Order of two Bloch levels at Γ in a square lattice with plane group p4

A particle in the infinite continuum has H = −∇² + V, with

V = 0.8 C₁ − 1.5 C₂
C₁ = cos(2x − y) + cos(x + 2y)
C₂ = cos 2x cos 2y

Lengths are in units of a/2π and energies of (2πħ/a)²/2m, for a square of side a. Reciprocal vectors G = (h, j) have integer entries, and |G|² = h² + j².

At Bloch vector k = (0, 0), sector A is even under (x, y) → (−y, x). Sector B is odd under (−y, x). Bound their lowest levels, E_A and E_B, and Δ = E_B − E_A.

Bounds are rounded outwards (lower ones down, upper ones up). Percentages, and bounds on Δ for this V, come from the printed numbers.

Term by term, V ≥ v = −(0.8×2 + 1.5×1) = −3.1.

Sector A has symmetrized waves of kinetic energy 0, 1, 2, …, of which nine are needed.

function | kinetic energy t | mean square
f₁ = 1 | 0 | 1
f₂ = cos x + cos y | 1 | 1
f₃ = cos(2x − y) + cos(x + 2y) | 5 | 1
f₄ = cos 2x cos 2y | 8 | 1/4
f₅ = cos 3x + cos 3y | 9 | 1
f₆ = cos(3x + y) + cos(x − 3y) | 10 | 1
f₇ = cos(4x + y) + cos(x − 4y) | 17 | 1
f₈ = cos(4x − 2y) + cos(2x + 4y) | 20 | 1
f₉ = cos(4x − 3y) + cos(3x + 4y) | 25 | 1

C₁f₁ = f₃
C₂f₁ = f₄
Vf₁ = 0.8 f₃ − 1.5 f₄
C₁f₃ = f₁ + f₆ + (1/2) f₈
C₂f₃ = (1/4) f₂ + (1/4) f₅ + (1/4) f₇ + (1/4) f₉
Vf₃ = 0.8 f₁ − 0.375 f₂ − 0.375 f₅ + 0.8 f₆ − 0.375 f₇ + 0.4 f₈ − 0.375 f₉

So f₁ has energy θ = 0, and squared couplings (after normalization) w₃ = 0.8² = 0.64 and w₄ = 1.5²/4 = 0.5625. Orthogonal to f₁ and f₃, H ≥ t + v ≥ 1 − 3.1 = −2.1. So E = −2.13 is a lower bound if the Schur complement of H − E on f₁ and f₃ is nonnegative. Each other function lowers that by at most the product of its couplings over t + v − E, which leaves [[a, b], [b, c]], with
a = 2.13 − 0.5625/7.03 ≥ 2.049
c = 7.13 − 0.140625/0.03 − 0.140625/8.03 − 0.64/9.03 − 0.140625/16.03 − 0.16/19.03 − 0.140625/24.03 ≥ 2.331
b = 0.8
As a > 0 and ac ≥ b², E_A ≥ −2.13. From above, f₁ + u f₃ has energy (1.6 u + 5 u²)/(1 + u²), and u = −0.16 gives E_A ≤ −0.12.

Sector B starts at t = 1, 2, 4, …, of which twelve are needed.

function | t | mean square
g₁ = cos x − cos y | 1 | 1
g₂ = sin x sin y | 2 | 1/4
g₃ = cos 2x − cos 2y | 4 | 1
g₄ = cos(2x + y) − cos(x − 2y) | 5 | 1
g₅ = cos(2x − y) − cos(x + 2y) | 5 | 1
g₆ = sin 2x sin 2y | 8 | 1/4
g₇ = cos 3x − cos 3y | 9 | 1
g₈ = cos(3x + y) − cos(x − 3y) | 10 | 1
g₉ = cos(3x − y) − cos(x + 3y) | 10 | 1
g₁₀ = cos(3x + 2y) − cos(2x − 3y) | 13 | 1
g₁₁ = cos(3x − 2y) − cos(2x + 3y) | 13 | 1
g₁₂ = sin 3x sin 3y | 18 | 1/4

C₁g₁ = g₂ − (1/2) g₃ − g₆ + (1/2) g₉
C₂g₁ = −(1/4) g₄ − (1/4) g₅ + (1/4) g₁₀ + (1/4) g₁₁
Vg₁ = 0.8 g₂ − 0.4 g₃ + 0.375 g₄ + 0.375 g₅ − 0.8 g₆ + 0.4 g₉ − 0.375 g₁₀ − 0.375 g₁₁
C₁g₂ = (1/4) g₁ + (1/4) g₄ − (1/4) g₇ + (1/4) g₁₁
C₂g₂ = (1/4) g₂ + (1/8) g₈ − (1/8) g₉ + (1/4) g₁₂
Vg₂ = 0.2 g₁ − 0.375 g₂ + 0.2 g₄ − 0.2 g₇ − 0.1875 g₈ + 0.1875 g₉ + 0.2 g₁₁ − 0.375 g₁₂

Here θ = 1, and w₂ = 0.8²/4 = 0.16, w₃ = 0.4² = 0.16, w₄ = 0.375² = 0.140625, w₅ = 0.375² = 0.140625, w₆ = 0.8²/4 = 0.16, w₉ = 0.4² = 0.16, w₁₀ = 0.375² = 0.140625 and w₁₁ = 0.375² = 0.140625. Keeping g₁ and g₂, with E = 0.35 below 4 − 3.1:
a = 0.65 − 0.16/0.55 − 0.28125/1.55 − 0.16/4.55 − 0.16/6.55 − 0.28125/9.55 ≥ 0.088
c = 0.31875 − 0.04/1.55 − 0.04/5.55 − 0.0703125/6.55 − 0.04/9.55 − (9/256)/14.55 ≥ 0.268
|b| = |0.2 − 0.075/1.55 − 0.075/6.55 + 0.075/9.55| ≤ 0.149
As a > 0 and ac ≥ b², E_B ≥ 0.35. From above, g₁ + u g₂ has energy (1 + 0.4 u + 0.40625 u²)/(1 + 0.25 u²), and u = −0.98 gives E_B ≤ 0.81.

So far 0.47 ≤ Δ ≤ 2.94, which already puts A lower. Now let P project on a sector's n functions of least kinetic energy, listed above or not. Ritz's upper bound ignores the rest. Schur's lower bound keeps the couplings to them, but lowers V to −3.1 among them. Aronszajn's lowers W = V + 3.1 ≥ 0 to WP(PWP)⁻¹PW, and also bounds the second level, which Temple's inequality needs.

sector | n | Ritz (upper) | Schur | Aronszajn | Temple | (upper − best lower)/splitting | time
A | 1 | 0.00 | −2.11 | −2.11 | no bound | 237% | 3 ms
A | 3 | 0.00 | −0.42 | −0.37 | −3.39 | 42% | 6 ms
A | 7 | −0.2008 | −0.2085 | −0.2078 | −0.2892 | 0.79% | 4 ms
A | 16 | −0.20570 | −0.20652 | −0.20651 | −0.22731 | 0.091% | 3 ms
A | 37 | −0.20641667 | −0.20641695 | −0.20641694 | −0.20643451 | 3.0×10⁻⁵% | 5 ms
B | 1 | 1.00 | −1.19 | −1.13 | no bound | 239% | 3 ms
B | 3 | 0.78 | 0.57 | 0.59 | −0.53 | 21% | 3 ms
B | 7 | 0.720 | 0.669 | 0.670 | 0.220 | 5.6% | 3 ms
B | 17 | 0.68335 | 0.68311 | 0.68312 | 0.67763 | 0.026% | 3 ms
B | 40 | 0.68314749 | 0.68314731 | 0.68314731 | 0.68313864 | 2.0×10⁻⁵% | 5 ms

Hence 0.88956398 ≤ Δ ≤ 0.88956443, and A is lower. Among all the levels at this k (uncertified), E_A is band 1 and E_B is band 3.

First-order perturbation theory gives Δ = 1. Second order gives 0 − 0.64/5 − 0.5625/8 ≈ −0.1983 for A, which is provably too high, by about 0.91% of |Δ|. For B it gives 1 − 0.16/1 − 0.16/3 − 0.28125/4 − 0.16/7 − 0.16/9 − 0.28125/12 ≈ 0.6523, which is provably too low, by about 3.5% of |Δ|.

By Hellmann–Feynman, ⟨C⟩ is a level's slope in that term's amplitude. Every term has mean 0 in f₁ and g₁. The means in the converged states are uncertified, and the last column is proved.

term | mean in state A | in state B | Δ without the term
C₁ | −0.34 | −0.51 | [0.977, 0.978]
C₂ | 0.11 | 0.12 | [0.894, 0.895]